Squares of differential operators for a quartic dispersion

(a) On the line, with p = −i d/dx, let H = p⁴ + 3px²p − (1/2)p² + 2x⁴ + 3x². Enclose E₀, the infimum of ⟨H⟩.
(b) As in (a), with H = p⁴ + 4px²p − (1/2)p² + 2x⁴ + 3x².
(c) As in (a), with H = p⁴ + 6px²p − (1/2)p² + 2x⁴ + 3x².

Bounds are rounded outwards (lower ones down, upper ones up). Gaps and percentages come from the rounded numbers as printed.

(a) H is real, so take ψ real. Products are reduced by parts: ∫fψψ′ = −½∫f′ψ², ∫fψ′ψ″ = −½∫f′ψ′² and ∫fψψ″ = ∫(½f″ψ² − fψ′²).

The squares
  ‖ψ″ − (7/5)x²ψ + (13/10)ψ‖² = ⟨p⁴ + (14/5)px²p − (13/5)p² + (49/25)x⁴ − (91/25)x² − 111/100⟩
  (1/25)‖x²ψ + (1/2)ψ‖² = ⟨(1/25)x⁴ + (1/25)x² + 1/100⟩
  (1/5)‖xψ′‖² = ⟨(1/5)px²p⟩
  (21/10)‖ψ′ + (37/21)xψ‖² = ⟨(21/10)p² + (1369/210)x² − 37/10⟩
  (17/210)‖xψ‖² = ⟨(17/210)x²⟩
add up to ⟨H − 24/5⟩, so E₀ ≥ 24/5 = 4.8.

Mixing xψ′ into the squares does better:
  ‖ψ″ + (11/8)x²ψ + (19/8)xψ′ + (23/16)ψ‖² = ⟨p⁴ + (185/64)px²p − (21/4)p² + (121/64)x⁴ − (187/32)x² + 359/256⟩
  (7/64)‖x²ψ + xψ′ + (3/14)ψ‖² = ⟨(7/64)px²p + (7/64)x⁴ − (9/32)x² − 33/1792⟩
  (19/4)‖ψ′ + (105/76)xψ‖² = ⟨(19/4)p² + (11025/1216)x² − 105/16⟩
  (71/1216)‖xψ‖² = ⟨(71/1216)x²⟩
These add up to ⟨H − 145/28⟩, so E₀ ≥ 145/28 > 5.178.

The state e^(−3x²/4) has ⟨p⁴⟩ = 27/16, ⟨px²p⟩ = 3/4, ⟨p²⟩ = 3/4, ⟨x⁴⟩ = 1/3 and ⟨x²⟩ = 1/3, so E₀ ≤ 27/16 + 9/4 − 3/8 + 2/3 + 1 = 251/48 < 5.230.

So 5.178 ≤ E₀ ≤ 5.230, a gap of 1.4% of the height above the least value of H's Weyl symbol (3.77). Numerically (uncertified) E₀ ≈ 5.2067. On the same scale the lower bounds 4.800 and 5.178 miss it by 11% and 0.76%, and the upper by 0.62%.

(b) The squares
  ‖ψ″ − (7/5)x²ψ + (13/10)ψ‖² = ⟨p⁴ + (14/5)px²p − (13/5)p² + (49/25)x⁴ − (91/25)x² − 111/100⟩
  (1/25)‖x²ψ + (1/2)ψ‖² = ⟨(1/25)x⁴ + (1/25)x² + 1/100⟩
  (6/5)‖xψ′‖² = ⟨(6/5)px²p⟩
  (21/10)‖ψ′ + (37/21)xψ‖² = ⟨(21/10)p² + (1369/210)x² − 37/10⟩
  (17/210)‖xψ‖² = ⟨(17/210)x²⟩
add up to ⟨H − 24/5⟩, so E₀ ≥ 24/5 = 4.8.

Mixing xψ′ into the squares does better:
  ‖ψ″ + (7/5)x²ψ + (13/5)xψ′ + (3/2)ψ‖² = ⟨p⁴ + (99/25)px²p − (28/5)p² + (49/25)x⁴ − (168/25)x² + 23/20⟩
  (1/25)‖x²ψ + (1/4)xψ′‖² = ⟨(1/400)px²p + (1/25)x⁴ − (3/100)x²⟩
  (3/80)‖xψ′‖² = ⟨(3/80)px²p⟩
  (51/10)‖ψ′ + (47/34)xψ‖² = ⟨(51/10)p² + (6627/680)x² − 141/20⟩
  (3/680)‖xψ‖² = ⟨(3/680)x²⟩
These add up to ⟨H − 59/10⟩, so E₀ ≥ 59/10 = 5.9.

The state e^(−3x²/4) has ⟨p⁴⟩ = 27/16, ⟨px²p⟩ = 3/4, ⟨p²⟩ = 3/4, ⟨x⁴⟩ = 1/3 and ⟨x²⟩ = 1/3, so E₀ ≤ 27/16 + 3 − 3/8 + 2/3 + 1 = 287/48 < 5.980.

So 5.900 ≤ E₀ ≤ 5.980, a gap of 2.0% of the height above the least value of H's Weyl symbol (4.01). Numerically (uncertified) E₀ ≈ 5.9450. On the same scale the lower bounds 4.800 and 5.900 miss it by 29% and 1.1%, and the upper by 0.87%.

(c) The squares
  ‖ψ″ − (7/5)x²ψ + (13/10)ψ‖² = ⟨p⁴ + (14/5)px²p − (13/5)p² + (49/25)x⁴ − (91/25)x² − 111/100⟩
  (1/25)‖x²ψ + (1/2)ψ‖² = ⟨(1/25)x⁴ + (1/25)x² + 1/100⟩
  (16/5)‖xψ′‖² = ⟨(16/5)px²p⟩
  (21/10)‖ψ′ + (37/21)xψ‖² = ⟨(21/10)p² + (1369/210)x² − 37/10⟩
  (17/210)‖xψ‖² = ⟨(17/210)x²⟩
add up to ⟨H − 24/5⟩, so E₀ ≥ 24/5 = 4.8.

Mixing xψ′ into the squares does better:
  ‖ψ″ + (5/4)x²ψ + (11/4)xψ′ + (7/4)ψ‖² = ⟨p⁴ + (81/16)px²p − (25/4)p² + (25/16)x⁴ − (95/16)x² + 3/4⟩
  (7/16)‖x²ψ + (9/7)xψ′ + (1/7)ψ‖² = ⟨(81/112)px²p + (7/16)x⁴ − (25/16)x² − 1/14⟩
  (3/14)‖xψ′ + (1/2)ψ‖² = ⟨(3/14)px²p − 3/56⟩
  (23/4)‖ψ′ + (31/23)xψ‖² = ⟨(23/4)p² + (961/92)x² − 31/4⟩
  (5/92)‖xψ‖² = ⟨(5/92)x²⟩
These add up to ⟨H − 57/8⟩, so E₀ ≥ 57/8 > 7.12.

The state e^(−3x²/4) has ⟨p⁴⟩ = 27/16, ⟨px²p⟩ = 3/4, ⟨p²⟩ = 3/4, ⟨x⁴⟩ = 1/3 and ⟨x²⟩ = 1/3, so E₀ ≤ 27/16 + 9/2 − 3/8 + 2/3 + 1 = 359/48 < 7.48.

So 7.12 ≤ E₀ ≤ 7.48, a gap of 8.1% of the height above the least value of H's Weyl symbol (4.43). Numerically (uncertified) E₀ ≈ 7.366. On the same scale the lower bounds 4.80 and 7.12 miss it by 58% and 5.6%, and the upper by 2.6%.